Three-photon Rabi model: can a converged truncation be trusted?

A doublet (σz = ±1, σ₊ = σ₋† = |↑⟩⟨↓|) couples to an untruncated oscillator a. In units of a's quantum,
H = a†a + σz + 0.03(a³ + a†³)(σ₊ + σ₋).
Among the states that H connects to |1,↓⟩ (one quantum), the lowest level seems to settle when a few are kept. Is that plateau the sector's ground energy?

Bounds are rounded outwards (lower ones down, upper ones up).

a³σ₊ annihilates |1,↓⟩, and a†³σ₊ and a†³σ₋ alternately generate |1,↓⟩, |4,↑⟩, |7,↓⟩, |10,↑⟩, |13,↓⟩, …. In this chain d(n) = ⟨n|H|n⟩ and β(n) = ⟨n−1|H|n⟩², counting sites from 0.
|6j+1,↓⟩: d(2j) = (6j+1) − 1 = 6j, β(2j) = 0.0009(6j+1)(6j)(6j−1).
|6j+4,↑⟩: d(2j+1) = (6j+4) + 1 = 6j + 5, β(2j+1) = 0.0009(6j+4)(6j+3)(6j+2).
Thus d = 0, 5, 6, 11, 12, 17, 18, 23, … and β = 0, 0.0216, 0.189, 0.648, 1.5444, 3.024, 5.2326, 8.316, ….

Cut after sites 1, 2, 3, 4, 6 and 8, the chain gives the upper bounds −0.00431627, −0.00434357, −0.00434384, −0.00434384, −0.00434384 and −0.00434384.

Further along, a flat wave of alternating sign has about this energy:
n | (d(n) + d(n+1))/2 | β(n+1) | β(n+2) | mean d minus both √β
2 | 8.5 | 0.648 | 1.5444 | 6.45
4 | 14.5 | 3.024 | 5.2326 | 10.5
10 | 32.5 | 32.3136 | 41.958 | 20.3
20 | 62.5 | 224.9856 | 258.687 | 31.4
40 | 122.5 | 1674.6696 | 1800.225 | 39.1
100 | 302.5 | 25036.0416 | 25787.079 | −16.3
200 | 602.5 | 197330.0616 | 200289.969 | −289
400 | 1202.5 | 1566892.1016 | 1578643.749 | −1306
1000 | 3002.5 | 24372970.2216 | 24446089.089 | −6879

Far out, d grows as 6j and √β as √0.1944·j^(3/2). Put the amplitudes 1, −1, … on the 2 sites from n = 2j, which have one link between them. The energy is (Σd − 2Σ√β)/2:
j | Σd | Σ√β ≥ | energy ≤
20 | 245 | 40.92 | 81.6
100 | 1205 | 444.21 | 158.3
200 | 2405 | 1251.75 | −49.2
400 | 4805 | 3533.88 | −1131.3
2000 | 24005 | 39450.81 | −27448.3
Its leading term is (0 − 2·√0.1944/2)j^(3/2) ≈ −0.441j^(3/2), which tends to −∞. So H has no lower bound in this sector, and −0.00434384 is not a ground-state energy.

Longer cuts give −0.00434384 after site 90, −98.04 after site 150 and −664 after site 300.